Temple and Schur bounds for Fe₄ as a sulfide-bridged cubane

Site 1 is Fe³⁺ (s = 5/2); sites 2, 3, 4 are Fe²⁺ (s = 2). H = Σ J Sᵢ·Sⱼ over 6 bonds (model values, cm⁻¹):
J = 220 on 1–2
J = 200 on 1–3
J = 150 on 1–4
J = 50 on 2–4, 3–4
J = 45 on 2–3
Bound E(S), the lowest energy of total spin S, and find the ground state's spin.

Bounds are rounded outwards (lower ones down, upper ones up), and the squared elements w and the terms of Schur's sum are rounded up. Errors and differences come from the printed numbers.

With S(…) summing spins, H is H₀ = 45 S₂·S₃ + 50 S(2,3)·S₄ + 200 S₁·S(2,3,4) plus V = 20 S₁·S₂ − 50 S₁·S₄. If S(2,3) and S(2,3,4) have spins a and b, H₀ has Kambe's levels ε = −2.5 a(a+1) − 75 b(b+1) + 100 S(S+1) − 1295. Piece by piece,
  20 S₁·S₂ ≥ −20×2×(5/2 + 1) = −140
  −50 S₁·S₄ ≥ −50×(5/2)×2 = −250
So V ≥ −140 − 250 = −390.

By Weyl, a sector's nth level is at least its nth ε − 390; ρ is this bound for n = 2. Its first Kambe state has ⟨H⟩ = η ≥ E, where each bond of V adds J × projection factors × the dot product of the groups it joins. V's squared elements w to other states follow from 6j symbols, and only nonzero ones are listed. Temple gives E ≥ η − Σw/(ρ − η) if η < ρ. The Schur complement gives E ≥ L if L < ρ and Σ w/(ε − 390 − L) ≤ η − L.

S = 7/2, 18 multiplets: (a, b) = (4, 6) at ε = −2920, (4, 5) at −2020, (3, 5) at −2000, (4, 4) at −1270, …
  η = −2920 + 20×(1/3)×(−35/2) − 50×(1/3)×(−35/2) = −2745, and ρ = −2410.
  To (4, 5) at −2020: w = (20 + 2×50)²×455/792 < 8273
  To (3, 5) at −2000: w = 20²×455/264 < 689.4
  Temple: E ≥ −2745 − 8962.4/335 ≥ −2771.8.
  Schur: L = −2769.9 works, as 8273/359.9 + 689.4/379.9 ≤ 22.99 + 1.82 = 24.81 ≤ 24.9.

S = 5/2, 18 multiplets: (a, b) = (4, 5) at ε = −2720, (3, 5) at −2700, (4, 4) at −1970, (3, 4) at −1950, …
  η = −2720 + 20×(11/30)×(−15) − 50×(4/15)×(−15) = −2630, and ρ = −3090.
  To (3, 5) at −2700: w = 20²×3/4 = 300
  To (4, 4) at −1970: w = (20 + 2×50)²×7/8 = 12600
  To (3, 4) at −1950: w = 20²×11/8 = 550
  Temple fails, as η ≥ ρ.
  Schur: L = −3090.7 works, as 300/0.7 + 12600/730.7 + 550/750.7 ≤ 428.58 + 17.25 + 0.74 = 446.57 ≤ 460.7.

S = 3/2, 15 multiplets: (a, b) = (4, 4) at ε = −2470, (3, 4) at −2450, (2, 4) at −2435, (4, 3) at −1870, …
  η = −2470 + 20×(17/40)×(−25/2) − 50×(3/20)×(−25/2) = −2482.5, and ρ = −2840.
  To (3, 4) at −2450: w = 20²×2475/1792 < 552.5
  To (4, 3) at −1870: w = (20 + 2×50)²×1485/1792 < 11934
  To (3, 3) at −1850: w = 20²×12375/12544 < 394.7
  Temple fails, as η ≥ ρ.
  Schur: L = −2841.7 works, as 552.5/1.7 + 11934/581.7 + 394.7/601.7 ≤ 325 + 20.52 + 0.66 = 346.18 ≤ 359.2.

Diagonalization certifies −2756.2076 ≤ E(7/2) ≤ −2756.2075. Errors from that upper end, relative to η − E ≈ −2745 + 2756.2075 = 11.2075, with Schur and Ritz keeping the lowest Kambe states exactly:
  Weyl: ≥ −3310 (4941%)
  Temple: ≥ −2771.8 (139%)
  1 state: ≥ −2769.9 (122%), ≤ −2745 (100%)
  2 states: ≥ −2757.3 (9.7%), ≤ −2755.28 (8.3%)
  3 states: ≥ −2756.301 (0.83%), ≤ −2755.94 (2.4%)
  5 states: ≥ −2756.2089 (0.012%), ≤ −2756.2024 (0.046%)
Second-order perturbation theory, −2745 − 8273/900 − 689.4/920 ≈ −2754.9, is too high by 12% of η − E.

For other spins Weyl gives E(1/2) ≥ −2560 from (4, 3), E(9/2) ≥ −2410 from (4, 6), E(11/2) ≥ −1310 from (4, 6), and no less for the rest. That leaves S = 3/2, 5/2 and 7/2 open. With every sector diagonalized, E(7/2) ≤ −2756.2075 and any other spin has E ≥ −2651.6, so 7/2 is lowest, by at least 104.6075 cm⁻¹.